Ising model on the fcc lattice of corners and face centres, with J₁, J₁′, J₂, W and h

The infinite fcc lattice of corners and face centres consists of the integer points (x, y, z) with no odd coordinate (type A) or two (type B), with metric R² = x² + y² + z². Each site has a spin σ = ±1, and H = Σ J σᵢσⱼ + Σ W σᵢσⱼσₖ − Σ h σᵢ, counting each pair once, with couplings labelled by symmetry class. W acts on every image of the equilateral triangle (1,1,0), (1,0,1), (0,1,1) (2 per site).

class | R² | example | pairs per site
1 | 2 | (0,0,0) to (1,1,0), A–B | 3
1′ | 2 | (1,1,0) to (1,0,1), B–B | 3
2 | 4 | (−1,1,0) to (1,1,0), B–B, ends share 2 class-1 neighbours | 3/2

Bound the ground-state energy per site, E₀, for (J₁, J₁′, J₂, W, h) = (−6, 3, 1, 1, 7), (10, 3, 6, 3, 31) and (8, 5, 1, 2, 12).

With spatial averages M = ⟨σ⟩, C = ⟨σᵢσⱼ⟩ and T = ⟨σᵢσⱼσₖ⟩, the energy per site is E = 3J₁C₁ + 3J₁′C₁′ + (3/2)J₂C₂ + 2WT − (1/4)hM_A − (3/4)hM_B. An inequality that holds in every state of a small cluster can be averaged over all the cluster's symmetry images. That makes it a linear constraint on these moments in any configuration, periodic or not. Below, a, b, c, … are the values on a cluster's sites, in order, and brackets give the classes of their pairs. Each step adds a constraint that the last optimum violates, and minimizes E again. The steps were picked from a wider search, with the final certificate known.

For (−6, 3, 1, 1, 7), E = −(7/4)M_A − (21/4)M_B − 18C₁ + 9C₁′ + (3/2)C₂ + 2T. Term by term, E ≥ −75/2 at the moments (M_A, M_B, C₁, C₁′, C₂, T) = (1, 1, 1, −1, −1, −1).
On the pair a (1,1,0), b (1,0,1) [types BB; in class 1′], L₁ = ⟨(1−a)(1−b)⟩ = 1 − 2M_B + C₁′ ≥ 0. It was −2 at the last optimum; now linear programming gives E ≥ −129/4 at (1, 0, 1, −1, −1, −1).
On (0,0,0), (1,1,0) [types AB; in class 1], L₂ = ⟨(1−a)(1+b)⟩ = 1 − M_A + M_B − C₁ ≥ 0. It was −1; now E ≥ −61/2 at (0, 0, 1, −1, −1, −1).
On the equilateral triangle a (0,0,0), b (1,1,0), c (1,0,1) [types ABB; ab, ac in class 1; bc in 1′], ⟨(b+c−a)²⟩ = 3 − 4C₁ + 2C₁′ ≥ 1, as the sum is odd, so L₃ = 1 − 2C₁ + C₁′ ≥ 0. It was −2; now E ≥ −39/2 at (1, 1, 1, 1, −1, −1).
On (−1,1,0), (1,1,0) [types BB; in class 2], L₄ = ⟨(1−a)(1−b)⟩ = 1 − 2M_B + C₂ ≥ 0. It was −2; now E ≥ −33/2 at (1, 1, 1, 1, 1, −1).
On (1,1,0), (1,0,1), (0,1,1) [types BBB], add these lines, whose means follow the arrows:
  −(a + b + c) → −3M_B
  −(ab + ac + bc) → −3C₁′
  3abc → 3T
Over 2³ states the least sum is −3, so L₅ = 1 − M_B − C₁′ + T ≥ 0. It was −2; now E ≥ −15 at (1, 1/3, 1/3, −1/3, −1/3, −1).
On the square a (1,0,−1), b (1,−1,0), c (1,1,0), d (1,0,1) [types BBBB; ab, ac, bd, cd in 1′; ad, bc in 2], ⟨(a+b+c+d−1)²⟩ = 5 − 8M_B + 8C₁′ + 4C₂ ≥ 1, so L₆ = 1 − 2M_B + 2C₁′ + C₂ ≥ 0. It was −2/3; now E ≥ −115/8 at (1, 1/2, 1/2, 0, 0, −1/2).
The certificate is E + 115/8 = (1/8)L₁ + 9L₃ + (9/16)L₄ + 2L₅ + (15/16)L₆ + (7/4)(1 − M_A), in which no term is negative. From above, a search of periodic cells suggests σ = −1 only at (3,3,0), (0,1,1), (2,1,1), (3,3,2), (1,0,3), (1,2,3), with periods (4,0,0), (0,4,0), (0,0,4) (32-site cell). Per cell 24 of 96, 48 of 96 and 24 of 48 pairs are antiparallel, which matches the optimum, so E₀ = −115/8.
Relative to the ordering energy (a uniformly random configuration’s energy minus this one’s), 115/8, the gap went 161%, 124%, 112%, 36%, 15%, 4.3%, 0, and dropping one constraint reopens it to 0.87% (L₁), 91% (L₃), 7.8% (L₄), 15% (L₅) or 4.3% (L₆). For general couplings the multipliers are (3h − 12J₂ − 8W)/8 on L₁, −3J₁/2 on L₃, (12J₂ + 3h − 12J₁ − 24J₁′ − 24W)/16 on L₄, 2W on L₅, (12J₁ + 24J₁′ + 12J₂ + 24W − 3h)/16 on L₆ and h/4 on (1 − M_A). Varying h alone, the proof holds for 20/3 ≤ h ≤ 12. Above 12 the structure is beaten by σ = +1 everywhere, with moments (1, 1, 1, 1, 1, 1).

For (10, 3, 6, 3, 31), E = −(31/4)M_A − (93/4)M_B + 30C₁ + 9C₁′ + 9C₂ + 6T. With L₁ to L₆, E ≥ −211/4 at (1, 0, −1, 0, −1, −1).
On the sites of L₂, L₇ = ⟨(1−a)(1−b)⟩ = 1 − M_A − M_B + C₁ ≥ 0. It was −1; now E ≥ −45 at (0, 0, −1, 0, −1, −1).
On the sites of L₃, (a+b+c)² ≥ 1 gives L₈ = 1 + 2C₁ + C₁′ ≥ 0. It was −1; now E ≥ −271/8 at (1/2, 0, −1/2, 0, −1, −1).
On (0,0,0), (−1,1,0), (1,1,0) [types ABB; ab, ac in 1; bc in 2], (a+b+c)² ≥ 1 gives L₉ = 1 + 2C₁ + C₂ ≥ 0. It was −1; now E ≥ −237/8 at (0, 1/2, −1/2, 0, 0, −1/2).
On the tetrahedron a (1,−1,0), b (0,0,0), c (1,1,0), d (1,0,1) [types BABB; ab, bc, bd in 1; ad, cd in 1′; ac in 2], ⟨(a+b+c+d−1)²⟩ = 5 − 2M_A − 6M_B + 6C₁ + 4C₁′ + 2C₂ ≥ 1, so L₁₀ = 2 − M_A − 3M_B + 3C₁ + 2C₁′ + C₂ ≥ 0. It was −1; now E ≥ −199/8 at (1/2, 0, −1/2, 0, 0, −1).
On the regular tetrahedron a (0,0,0), b (1,1,0), c (1,0,1), d (0,1,1) [types ABBB], add:
  −2a → −2M_A
  −(b + c + d) → −3M_B
  2(ab + ac + ad) → 6C₁
  bc + bd + cd → 3C₁′
  bcd → T
Over 2⁴ states the least sum is −3, so L₁₁ = 3 − 2M_A − 3M_B + 6C₁ + 3C₁′ + T ≥ 0. It was −2; now E ≥ −91/4 at (1, 0, 0, 0, −1, −1).
The certificate is E + 91/4 = (19/4)L₄ + (9/4)L₅ + (1/4)L₇ + (29/8)L₉ + (15/4)L₁₁ + (5/8)(1 + C₂). Take σ = −1 only at (1,1,0), (1,0,1), (0,1,1), (2,1,1), (1,2,1), (1,1,2), with periods (2,2,2), (2,−2,2), (−2,2,2) (16-site cell). Per cell 24 of 48, 24 of 48 and 24 of 24 pairs are antiparallel, which matches the optimum, so E₀ = −91/4.
Relative to the ordering energy, 91/4, the gap went 132%, 98%, 49%, 30%, 9.3%, 0, and dropping one constraint reopens it to 13% (L₅), 32% (L₉) or 9.3% (L₁₁). Dropping just L₄ or L₇ costs nothing. For general couplings the multipliers are (h − 4W)/4 on L₄, (6W − 3J₁′)/4 on L₅, (h − 6J₁′ − 4W)/4 on L₇, (12J₁ − 12J₁′ − 8W − h)/8 on L₉, (3J₁′ + 2W)/4 on L₁₁ and (12J₁′ + 12J₂ + 16W − 12J₁ − h)/8 on (1 + C₂). Varying h alone, the proof holds for 30 ≤ h ≤ 36. Above 36 the structure is beaten by σ = −1 on type A and σ = +1 on type B, with moments (−1, 1, −1, 1, 1, 1).

For (8, 5, 1, 2, 12), E = −3M_A − 9M_B + 24C₁ + 15C₁′ + (3/2)C₂ + 4T. With L₁ to L₁₁, E ≥ −33/2 at (−1, 1/3, −1/3, −1/3, 1/3, −1).
The certificate is E + 33/2 = (3/2)L₆ + 6L₈ + 2L₁₁ + (1 + M_A) + 2(1 + T). Take σ = −1 only at (0,0,0), (0,1,1), (0,0,2), (1,0,3), with periods (2,0,0), (0,2,0), (0,0,4) (8-site cell). Per cell 16 of 24, 16 of 24 and 4 of 12 pairs are antiparallel, which matches the optimum, so E₀ = −33/2.
Relative to the ordering energy, 33/2, dropping one constraint reopens the gap to 11% (L₆), 36% (L₈) or 24% (L₁₁). The simpler choice of σ = −1 on type A and σ = +1 on type B has moments (−1, 1, −1, 1, 1, 1), so the certificate's nonzero terms are L₆ = 2 and 1 + T = 2, and it lies (3/2)·2 + 2·2 = 7 above the lower bound.

The searches whose results were kept took 1 s.